The ground-state spin of Mn₁₃ as a 13-site fragment of the kagome lattice

Sites 1, 3, 4, 6, 7, 9, 10, 11 are Mn²⁺ (s = 5/2); site 2 is Mn⁴⁺ (s = 3/2); sites 5, 8, 12, 13 are Mn³⁺ (s = 2). H = Σ J Sᵢ·Sⱼ over 18 bonds (model values, cm⁻¹):
J = 6 on 1–5, 3–8, 4–5, 5–6, 5–10, 7–8, 8–9, 8–11, 10–12, 11–13, 12–13
J = −4 on 2–6, 2–7
J = 1 on 1–4, 3–9, 6–7, 6–10, 7–11
Without diagonalizing, which total spin from 1/2 to 59/2 has the least energy E(S)? M is the total Sᶻ.

Bounds, including those in the coupled state's steps, are rounded outwards (lower ones down, upper ones up). Differences and the percentage come from the printed bounds.

Lieb–Mattis fails on the loop 1–4–5–1, with its 3 antiferromagnetic bonds. A best collinear state turns 3, 5, 7, 9, 11, 12 down and frustrates 1–4, 2–7, 3–9, 6–10, 7–11, for an energy −385.25 + 2×40 = −305.25 and |M| = 3/2.

S(A) sums the spins on the sites A, and a ⊗ b → c gives the sizes of two spins and of their sum. In a coupled state Sᵢ acts as gᵢS(A) (projection theorem), with g = 1 at first. Joining A to B adds the energy K times the product S(A)·S(B), where K = Σ J gᵢgⱼ over the bonds between them:
  Align S(1,4,6,10) to 10: g = 1/4, inner bonds 2×1×6.25 = 12.5.
  Align S(3,7,9) to 15/2: g = 1/3, inner bonds 1×6.25 = 6.25.
  Align S(11,12) to 9/2: g = 4/9 for s = 2 and 5/9 for s = 5/2.
  S(11,12) with S₁₃, 9/2 ⊗ 2 → 5/2: product (8.75 − 24.75 − 6)/2 = −11, K = 6×(5/9) + 6×(4/9) = 6, energy −66; g scales by (24.75 − 11)/8.75 = 11/7 and −4/7.
  S(3,7,9) with S(11,12,13), 15/2 ⊗ 5/2 → 10: product (110 − 63.75 − 8.75)/2 = 18.75, K = 1×(1/3)×(55/63) = 55/189, energy 1375/252; g scales by (63.75 + 18.75)/110 = 3/4 and 1/4.
  S(3,7,9,11,12,13) with S₈, 10 ⊗ 2 → 8: product (72 − 110 − 6)/2 = −22, K = 3×6×(1/4) + 6×(55/252) = 122/21, energy −2684/21; g scales by (110 − 22)/72 = 11/9 and −2/9.
  S(1,4,6,10) with S₅, 10 ⊗ 2 → 8: product (72 − 110 − 6)/2 = −22, K = 4×6×(1/4) = 6, energy −132; g scales by (110 − 22)/72 = 11/9 and −2/9.
  S(1,4,5,6,10) with S(3,7,8,9,11,12,13), 8 ⊗ 8 → 3: product (12 − 72 − 72)/2 = −66, K = 1×(11/36)×(11/36) + 6×(121/567)×(11/36) > 0.4846, energy < −31.98; g scales by 1/2 and 1/2.
  S(1,3…13) with S₂, 3 ⊗ 3/2 → 9/2: product (24.75 − 12 − 3.75)/2 = 4.5, K = −2×4×(11/72) = −11/9, energy −5.5.
So min E ≤ 12.5 + 6.25 − 66 + 1375/252 − 2684/21 − 132 − 31.98 − 5.5 < −339.08, with S = 9/2. A matrix-product state certifies E(17/2) ≤ −355.05. Any sector with a lower bound above that is out.

Split H − 21M into solvable pieces, whose minima add up to a lower bound. M′ is a piece's own M:
  0.5 S₁·S₄ − 3M′ is least at 5/2 ⊗ 5/2 → 5: 0.5×6.25 − 3×5 = −11.875; likewise S₃·S₉
  −4 S₂·S₆ is least at 3/2 ⊗ 5/2 → 4: 4×(−3.75) = −15; likewise S₂·S₇
  S₆·S₇ − 5M′ is least at 5/2 ⊗ 5/2 → 4: 1.25 − 5×4 = −18.75
  6 S₁₀·S₁₂ − 15M′ is least at 5/2 ⊗ 2 → 3/2: 6×(−5.5) − 15×(3/2) = −55.5; likewise S₁₁·S₁₃
  6 S₁₂·S₁₃ − 6M′ is least at 2 ⊗ 2 → 0: 6×(−6) − 6×0 = −36
  1.5 S₅·S(6,10) is least at 2 ⊗ 5 → 3: 1.5×(−12) = −18; likewise S₈·S(7,11)
  2 S₅·S(1,4,6) − 13M′ is least at 2 ⊗ 15/2 → 11/2: 2×(−17) − 13×(11/2) = −105.5; likewise S₈·S(3,7,9)
  2 S₅·S(1,4,10) − 3M′ is least at 2 ⊗ 15/2 → 11/2: 2×(−17) − 3×(11/2) = −50.5; likewise S₈·S(3,9,11)
  1.5 S₅·S(1,4,6,10) is least at 2 ⊗ 10 → 8: 1.5×(−22) = −33; likewise S₈·S(3,7,9,11)
  0.25 S(1,4,5)² − 2M′ is least at spin 3: 0.25×12 − 2×3 = −3; likewise S(3,8,9)²
  0.5 S(5,6,10)² − 3M′ is least at spin 2: 0.5×6 − 3×2 = −3; likewise S(7,8,11)²
Bonds in several pieces get their full J: 2×0.5 = 1 on 1–4; 2×2 + 1.5 + 0.5 = 6 on 1–5; 2 + 2×1.5 + 1 = 6 on 5–6, 5–10 (and bonds equivalent by symmetry). The pieces' fields total 13 + 2×3 + 2 = 21 on 1, 3, 4, 5, 8, 9; 0 on 2; 13 + 5 + 3 = 21 on 6, 7; 15 + 2×3 = 21 on 10, 11; 15 + 6 = 21 on 12, 13. The field missing on single spins costs at most 21×(3/2) = 31.5. Subtract the squares' s(s+1) terms, 35.25. The sum is −2×11.875 − 2×15 − 18.75 − 2×55.5 − 36 − 2×18 − 2×105.5 − 2×50.5 − 2×33 − 2×3 − 2×3 − 31.5 − 35.25 = −712.25, so at M = S, E(S) ≥ −712.25 + 21S. That reaches −355.05 at S ≈ 17.01, and excludes S ≥ 35/2.

A moment bound minimizes ⟨H⟩ requiring only ⟨O†O⟩ ≥ 0 for spin polynomials O of a given degree (at degree 3, scalars and vectors on connected sites), and that S² acts as S(S+1) in the moments used. Optimality adds two facts about a sector's lowest state: ⟨[H, Sᵢ·Sⱼ×Sₖ]⟩ = 0, and ⟨[O, [H, O]]⟩ ≥ 0 for O = Σ c Sᵢ·Sⱼ. Certified bounds on E(S) (costs are for S = 17/2), with a dash where one wasn't run:
S | multiplets | degree 1 (31 moments, <0.1 s) ≥ | degree 2 (934, 1 s) ≥ | + optimality (934, 3 s) ≥ | + degree 3 (2791, 13 s) ≥ | trial ≤
1/2 | 8,292,812 | −450.14 | −349.24 | – | – | –
3/2 | 1.6×10⁷ | −452.65 | −351.40 | – | – | –
5/2 | 2.2×10⁷ | −454.78 | −352.65 | – | – | –
7/2 | 2.7×10⁷ | −456.63 | −353.70 | – | – | –
9/2 | 3.0×10⁷ | −458.24 | −354.59 | – | – | −339.08
11/2 | 3.0×10⁷ | −459.60 | −355.32 | −355.09 | −354.17 | –
13/2 | 2.9×10⁷ | −460.73 | −355.87 | −355.65 | −354.75 | –
15/2 | 2.7×10⁷ | −461.62 | −356.24 | −356.02 | −355.12 | −354.89
17/2 | 2.4×10⁷ | −462.26 | −356.41 | −356.18 | −355.28 | −355.05
19/2 | 2.0×10⁷ | −462.63 | −356.36 | −356.12 | −355.21 | −354.97
21/2 | 1.6×10⁷ | −462.72 | −356.07 | −355.80 | −354.88 | –
23/2 | 1.2×10⁷ | −462.50 | −355.48 | −355.17 | −354.23 | –
25/2 | 9,186,452 | −461.92 | −354.52 | – | – | –
27/2 | 6,519,941 | −460.90 | −352.98 | – | – | –
29/2 | 4,430,604 | −459.33 | −350.21 | – | – | –
31/2 | 2,878,596 | −457.01 | −344.93 | – | – | –
33/2 | 1,784,652 | −453.55 | −334.95 | – | – | –
The spins not listed are already excluded.

Degree 1 removes none; degree 2 removes S = 1/2 to 9/2 and 25/2 to 33/2; optimality removes none; degree 3 removes S = 11/2, 13/2, 21/2 and 23/2. E(17/2) is enclosed to 0.23 cm⁻¹ (0.065% of 355.05). The bounds don't decide among S = 15/2, 17/2 and 19/2. The trial energy for S = 19/2 is 0.08 cm⁻¹ above that for 17/2, and E(19/2) is enclosed to 0.24. The collinear 3/2 is ruled out.

Uncertified mean ⟨Sᶻᵢ⟩ at M = S = 17/2 in the last relaxation (trial state in brackets): 1.17 (1.17) on {1,3,4,9}, 1.49 (1.49) on {2}, −0.85 (−0.84) on {5,8}, 1.65 (1.65) on {6,7}, 0.53 (0.52) on {10,11}, −0.17 (−0.16) on {12,13}. Over all sites they add up to M, apart from rounding.